Quantum Max Cut on a polyhedron of 14 triangles and 3 quadrilaterals, with weights

On 12 qubits, hᵢⱼ = (1 − SWAPᵢⱼ)/2 projects on a singlet. Bound the top eigenvalue λ of Σ w hᵢⱼ over the 27 edges:
w = 2 on 1–2, 1–3, 1–10, 2–4, 2–8, 3–12, 4–7, 5–6, 5–11, 6–7, 6–9, 7–8, 9–11, 10–12, 11–12
w = 1 on 1–8, 2–3, 3–4, 3–5, 4–5, 4–6, 5–12, 7–9, 8–9, 8–10, 9–10, 10–11

Bounds are rounded outwards (lower ones down, upper ones up). Percentages come from the printed bounds, and the share of λ that the matching achieves is rounded down.

Any state's score bounds λ from below. A maximum cut, {1,4,6,8,11,12} | {2,3,5,7,9,10}, misses 1–8, 2–3, 3–5, 4–6, 7–9, 9–10, 11–12, and scores 34/2 as a product state. Singlets on the matching 1–10, 2–8, 3–12, 4–7, 5–11, 6–9 leave 1/4 on the other edges, and score 12 + 30/4 = 19.5.

From above, a star of d edges has Σh ≤ (d+1)/2, so the positive parts of 2⟨h⟩ − 1 form a fractional matching. Its dual, yᵢ + yⱼ ≥ w with y = 3/2 on {1,2,5,7,9,12} and 1/2 on {3,4,6,8,10,11}, gives λ ≤ (42 + 12)/2 = 27.

Squares of Hermitian operators are nonnegative, and expand by h² = h and {hᵢⱼ, hᵢₖ} = (hᵢⱼ + hᵢₖ − hⱼₖ)/2. Images are under the 6 symmetries generated by (1 2)(3 8)(4 10)(5 9)(6 11)(7 12) and (1 7 11)(2 6 12)(3 4 5)(8 9 10).
  (9 − 4h₁,₂ − 5(h₁,₃ + h₁,₁₀) − 2h₁,₈)² = 81 − 32h₁,₂ − 37.5(h₁,₃ + h₁,₁₀) − 18h₁,₈ − 10(h₂,₃ + h₂,₁₀) − 4h₂,₈ − 5(h₃,₈ + h₈,₁₀) − 12.5h₃,₁₀, weight 27, 6 images
  (10 − 5h₁,₃ − 2h₃,₄ − 3h₃,₅ − 6h₃,₁₂)² = 100 − 47.5h₁,₃ − 22h₃,₄ − 31.5h₃,₅ − 54h₃,₁₂ − 5h₁,₄ − 7.5h₁,₅ − 15h₁,₁₂ − 3h₄,₅ − 6h₄,₁₂ − 9h₅,₁₂, weight 13, 6 images
The weighted sum is ≥ 0, with constant 6×27×81 + 6×13×100 = 20922. Dropping non-edges, each coefficient of −h should reach 869w:
  1–2, 6–7, 11–12: 2×27×32 = 1728, short by 10 each
  1–3, 2–8, 4–7, 5–11, 6–9, 10–12: 27×37.5 + 27×4 + 13×47.5 = 1738
  1–8, 2–3, 4–6, 5–12, 7–9, 10–11: 27×18 + 27×10 + 13×9 = 873
  1–10, 2–4, 3–12, 5–6, 7–8, 9–11: 27×37.5 + 13×54 = 1714.5, short by 23.5 each
  3–4, 3–5, 4–5, 8–9, 8–10, 9–10: 27×5 + 13×22 + 13×31.5 + 13×3 = 869.5
Since h ≤ 1, λ ≤ (20922 + 171)/869 < 24.2728.

Diagonalization certifies 23.0423 ≤ λ ≤ 23.0424. Measured from the lower end, the stars are 17% off and these squares 5.3%. At level k of a hierarchy, a semidefinite program finds the best sum of squares of degree-k polynomials in Paulis or swaps:
  Pauli level 1 (14 moments): λ ≤ 31.4547, 37% off
  swap level 1 (284 moments, 0.1 s): λ ≤ 23.2482, 0.89% off
  Pauli level 2 (284 moments, 0.3 s): λ ≤ 23.1207, 0.34% off

Uncertified ⟨h⟩ at swap level 1 (in brackets, the top eigenstate), for one edge of each symmetry class: 0.47 (0.43) on 1–2, 0.70 (0.70) on 1–3, 0.18 (0.17) on 1–8, 0.72 (0.74) on 1–10, 0.39 (0.36) on 3–4.

Total spin 6 scores 0. For each lower total spin S, the top eigenvalue, and its bound from swap level 1 with ⟨hS²⟩ = S(S+1)⟨h⟩ imposed:
  S = 5, irrep [11,1], dimension 12 − 1 = 11: x/2 ≈ 5.832, where x⁴ − 30x³ + 319x² − 1406x + 2097 = 0; bound 6.264
  S = 4, irrep [10,2], dimension 66 − 12 = 54: 11.180; bound 12.035
  S = 3, irrep [9,3], dimension 220 − 66 = 154: 15.849; bound 16.665
  S = 2, irrep [8,4], dimension 495 − 220 = 275: 18.995; bound 19.990
  S = 1, irrep [7,5], dimension 792 − 495 = 297: 21.360; bound 22.182
  S = 0, irrep [6,6], dimension 924 − 792 = 132: 23.042; bound 23.249
Only S = 0 has a bound reaching λ.

By the printed squares alone, the matching achieves 19.5/24.2728 ≥ 80.3% of λ.